An entropy bound for a polygonal well

(a) A particle in the plane has H = −∇² + N² (ħ²/2m = 1), where N = max[|y − 2x|, |−3x − y|, |−2x − 2y|, |−x − 2y|]. Enclose its lowest energy E₀.
(b) As in (a), with N = max[|x + 2y|, |y − 2x|, |−3x|, |−3x − y|, |−2x − 2y|].
(c) As in (a), with N = max[|−6x|, |−2x − 2y|, |−x − 2y|].

Bounds are rounded outwards (lower ones down, upper ones up). Percentage gaps come from the rounded numbers as printed.

(a) Cut the polygon N ≤ 1 into triangles from the origin, which come in opposite pairs. Half of the polygon's sides are
  y − 2x = 1 from (−1/5, 3/5) to (−2/5, 1/5): area 1/10, |∇N|² = 5
  −3x − y = 1 from (−2/5, 1/5) to (−1/4, −1/4): area 3/40, |∇N|² = 10
  −2x − 2y = 1 from (−1/4, −1/4) to (0, −1/2): area 1/16, |∇N|² = 8
  −x − 2y = 1 from (0, −1/2) to (1/5, −3/5): area 1/20, |∇N|² = 5
So its area is A = 2(1/10 + 3/40 + 1/16 + 1/20) = 23/40, and |∇N|² has the mean μ = 2(1/2 + 3/4 + 1/2 + 1/4)/(23/40) = 160/23.

The logarithmic Sobolev inequality and Gibbs's principle give βE₀ ≥ 2 + ln(πβ/Z) for every β > 0, where Z = ∫exp(−βN²) = A/β. The best β makes the right side 2. The logarithmic Sobolev bound is E₀ ≥ 2√(π/A) = 2√(40π/23) = 4√230·√π/23 > 4.67.

A maximum exceeds an average, so N² ≥ (1/4)(y − 2x)² + (1/2)(−3x − y)² + (1/4)(−2x − 2y)² = 13x²/2 + 4xy + 7y²/4. With that oscillator's matrix M, E₀ ≥ √(tr M + 2√det M) = √(33/4 + 2√(59/8)) = √(33/4 + √118/2) > 3.69, which is worse.

The state exp(−aN²/2) has the energy μa + 1/a. The best width of the trial state gives E₀ ≤ 2√μ = 2√(160/23) = 8√230/23 < 5.28.

So 4.67 ≤ E₀ ≤ 5.28, a gap of 12% of the upper bound. A grid gives about 4.88 (uncertified).

(b) Half of the polygon's sides are
  x + 2y = 1 from (0, 1/2) to (−1/5, 3/5): area 1/20, |∇N|² = 5
  y − 2x = 1 from (−1/5, 3/5) to (−1/3, 1/3): area 1/15, |∇N|² = 5
  −3x = 1 from (−1/3, 1/3) to (−1/3, 0): area 1/18, |∇N|² = 9
  −3x − y = 1 from (−1/3, 0) to (−1/4, −1/4): area 1/24, |∇N|² = 10
  −2x − 2y = 1 from (−1/4, −1/4) to (0, −1/2): area 1/16, |∇N|² = 8
So its area is A = 2(1/20 + 1/15 + 1/18 + 1/24 + 1/16) = 199/360, and |∇N|² has the mean μ = 2(1/4 + 1/3 + 1/2 + 5/12 + 1/2)/(199/360) = 1440/199.

The logarithmic Sobolev bound is E₀ ≥ 2√(π/A) = 2√(360π/199) = 12√1990·√π/199 > 4.76.

A maximum exceeds an average, so N² ≥ (1/2)(−3x)² + (1/2)(−2x − 2y)² = 13x²/2 + 4xy + 2y². With that oscillator's matrix M, E₀ ≥ √(tr M + 2√det M) = √(17/2 + 2√9) = √58/2 > 3.80, which is worse.

The best width of the trial state gives E₀ ≤ 2√μ = 2√(1440/199) = 24√1990/199 < 5.39.

So 4.76 ≤ E₀ ≤ 5.39, a gap of 12% of the upper bound. A grid gives about 4.99 (uncertified).

(c) Half of the polygon's sides are
  −6x = 1 from (−1/6, 7/12) to (−1/6, −1/3): area 11/144, |∇N|² = 36
  −2x − 2y = 1 from (−1/6, −1/3) to (0, −1/2): area 1/24, |∇N|² = 8
  −x − 2y = 1 from (0, −1/2) to (1/6, −7/12): area 1/24, |∇N|² = 5
So its area is A = 2(11/144 + 1/24 + 1/24) = 23/72, and |∇N|² has the mean μ = 2(11/4 + 1/3 + 5/24)/(23/72) = 474/23.

The logarithmic Sobolev bound is E₀ ≥ 2√(π/A) = 2√(72π/23) = 12√46·√π/23 > 6.27.

A maximum exceeds an average, so N² ≥ (5/6)(−6x)² + (1/6)(−2x − 2y)² = 92x²/3 + 4xy/3 + 2y²/3. With that oscillator's matrix M, E₀ ≥ √(tr M + 2√det M) = √(94/3 + 2√20) = √(94/3 + 4√5) > 6.34, which is better.

The best width of the trial state gives E₀ ≤ 2√μ = 2√(474/23) = 2√10902/23 < 9.08.

So 6.34 ≤ E₀ ≤ 9.08, a gap of 30% of the upper bound. A grid gives about 7.49 (uncertified).